Freezing one spin at a time: a lower bound for a 12-site piece of the square lattice in the attractive Hubbard model

The sites, with one orbital each, lie on a square grid:

 1   2   3
 4   5   6   7
     8   9  10
        11  12

The 16 nearest-neighbour bonds are 1–2–3, 4–5–6–7, 8–9–10, 11–12, 1–4, 2–5, 3–6, 5–8, 6–9, 7–10, 9–11 and 10–12. The Hamiltonian is H = −t Σ hᵢⱼ + Σ εᵢnᵢ + U Σ nᵢ↑nᵢ↓, where hᵢⱼ = Σσ (c†ᵢσ cⱼσ + h.c.) hops along a bond. Here t = 1 and U = −2, so energies are in units of t. The site energy εᵢ is −3 on sites 5 and 9, and 0 elsewhere.

We bound E₀, the lowest energy of this finite lattice model with 12 electrons, from below using only 12×12 matrices.

Bounds are rounded outwards (lower ones down, upper ones up), unless marked “about”. Gaps and percentages come from the printed numbers.

The one-electron levels are −4.505, −3.670, −1.431, −1.199, −1.173, −0.591, 0, 0.571, 0.631, 1.177, 1.829 and 2.360, so 12 free electrons close a shell below a gap of 0.591. Minimizing the one-body part and the interaction separately gives about −37.14. From above, the best determinant found gives −32.454 and a Lanczos vector of spin 0 over 853,776 determinants gives E₀ ≤ −32.932, a correlation energy of 0.478.

Every multiplet has a state with six electrons of each spin. Write H = H↑ + H↓, where H↑ has the up spins' one-body terms and half of the interaction. The down electrons don't move in H↑ (a Falicov–Kimball model), so its minimum is found by freezing them on six sites, lowering those by 1, and filling the lowest six levels. H↓ has the same minimum. There are 924 patterns, in 472 symmetry classes, and all were bounded in interval arithmetic in 0.02 s. These are the lowest eight and the highest two. A bond is cut if just one of its ends holds a frozen electron.

frozen on | equivalent patterns | bonds cut | moving electrons there | energy ≥
{1, 3, 5, 7, 9, 12} | 1 | 16 | 4.70 | −16.8906
{1, 3, 5, 7, 9, 11} | 2 | 14 | 4.54 | −16.7122
{1, 2, 5, 7, 9, 12} | 2 | 13 | 4.48 | −16.7073
{1, 3, 5, 6, 9, 12} | 2 | 12 | 4.42 | −16.6599
{1, 3, 5, 9, 10, 11} | 2 | 13 | 4.54 | −16.6591
{1, 3, 5, 7, 9, 10} | 2 | 13 | 4.41 | −16.6462
{1, 4, 5, 7, 9, 12} | 2 | 12 | 4.35 | −16.6315
{1, 2, 3, 5, 9, 12} | 2 | 11 | 4.29 | −16.6147
{2, 3, 4, 6, 8, 11} | 2 | 11 | 3.08 | −15.1870
{2, 4, 6, 8, 10, 11} | 1 | 16 | 3.03 | −15.1647

With {1, 3, 5, 7, 9, 12} frozen, the filled levels are −5.269, −4.525, −2.103, −1.930, −1.776 and −1.287, and the next is 0.000. No pattern cuts more than its 16 bonds. Before rounding, the filled levels add up to the table's first energy, so E₀ ≥ 2×(−16.8906) = −33.7812. That closes 80% of the distance from −37.14 to the upper bound and leaves 178% of the correlation energy.

Nothing yet makes the frozen and the moving electrons share one density, as the two spins do at Sᶻ = 0 in any multiplet. Adding Σ wᵢ(nᵢ↑ − nᵢ↓) to H↑ and subtracting it from H↓ leaves H unchanged, and keeps the halves mirror images. A moving electron now pays wᵢ and a frozen one −wᵢ. The table gives mean densities per spin and site for the pattern above, each rounded on its own, and tuned values of w, with w₁ = 0.

equivalent sites | frozen | moving | trial state | w
1, 12 | 1 | 0.72 | 0.62 | 0
2, 10 | 0 | 0.26 | 0.34 | 0.18
3, 7 | 1 | 0.73 | 0.61 | 0.07
4, 11 | 0 | 0.21 | 0.31 | 0.28
5, 9 | 1 | 0.90 | 0.92 | −0.33
6 | 0 | 0.27 | 0.32 | 0.26
8 | 0 | 0.09 | 0.08 | 0.42

lowest patterns now | bonds cut | filled levels' sum ≥ | Σw over the pattern | energy ≥
{1, 3, 6, 9, 10, 11} | 9 | −16.1090 | 0.46 | −16.5690
{1, 3, 5, 6, 7, 12} | 10 | −16.4981 | 0.07 | −16.5681
{1, 3, 5, 7, 9, 12} | 16 | −17.0880 | −0.52 | −16.5680
{1, 5, 6, 9, 10, 11} | 11 | −16.5078 | 0.06 | −16.5678
{1, 3, 5, 7, 9, 11} | 14 | −16.8065 | −0.24 | −16.5665
{1, 5, 6, 8, 10, 11} | 13 | −15.7553 | 0.81 | −16.5653

So E₀ ≥ 2×(−16.5690) = −33.1380, and the gap shrinks by 76%, to 43% of the correlation energy. For other U and electron numbers N the same steps give:

U | N | a lowest pattern at w = 0 | bonds cut | E₀ ≥ | with tuned w | E₀ ≤ (determinant)
−4 | 12 | {1, 3, 5, 7, 9, 12} | 16 | −43.695 | −42.803 | −41.642
0.5 | 12 | {2, 4, 6, 8, 10, 11} | 16 | −24.137 | −23.489 | −23.420
2 | 12 | {2, 4, 6, 8, 10, 11} | 16 | −21.782 | −19.322 | −18.407
4 | 12 | {2, 4, 6, 8, 10, 11} | 16 | −19.695 | −15.769 | −13.605
8 | 12 | {2, 4, 6, 8, 10, 11} | 16 | −17.328 | −12.428 | −10.021
16 | 12 | {2, 4, 6, 8, 10, 11} | 16 | −15.252 | −9.742 | −8.007
−2 | 6 | {3, 5, 9} | 10 | −23.362 | −22.967 | −22.601
−2 | 8 | {1, 5, 7, 9} | 12 | −27.105 | −26.726 | −26.100
−2 | 10 | {1, 5, 6, 9, 12} | 12 | −30.682 | −30.233 | −29.538
−2 | 14 | {2, 4, 5, 6, 9, 10, 11} | 10 | −35.272 | −35.066 | −34.058
−2 | 16 | {1, 3, 5, 7, 8, 9, 10, 11} | 11 | −36.484 | −36.289 | −35.386
−2 | 18 | {2, 3, 4, 5, 7, 8, 9, 10, 11} | 8 | −37.681 | −37.348 | −36.725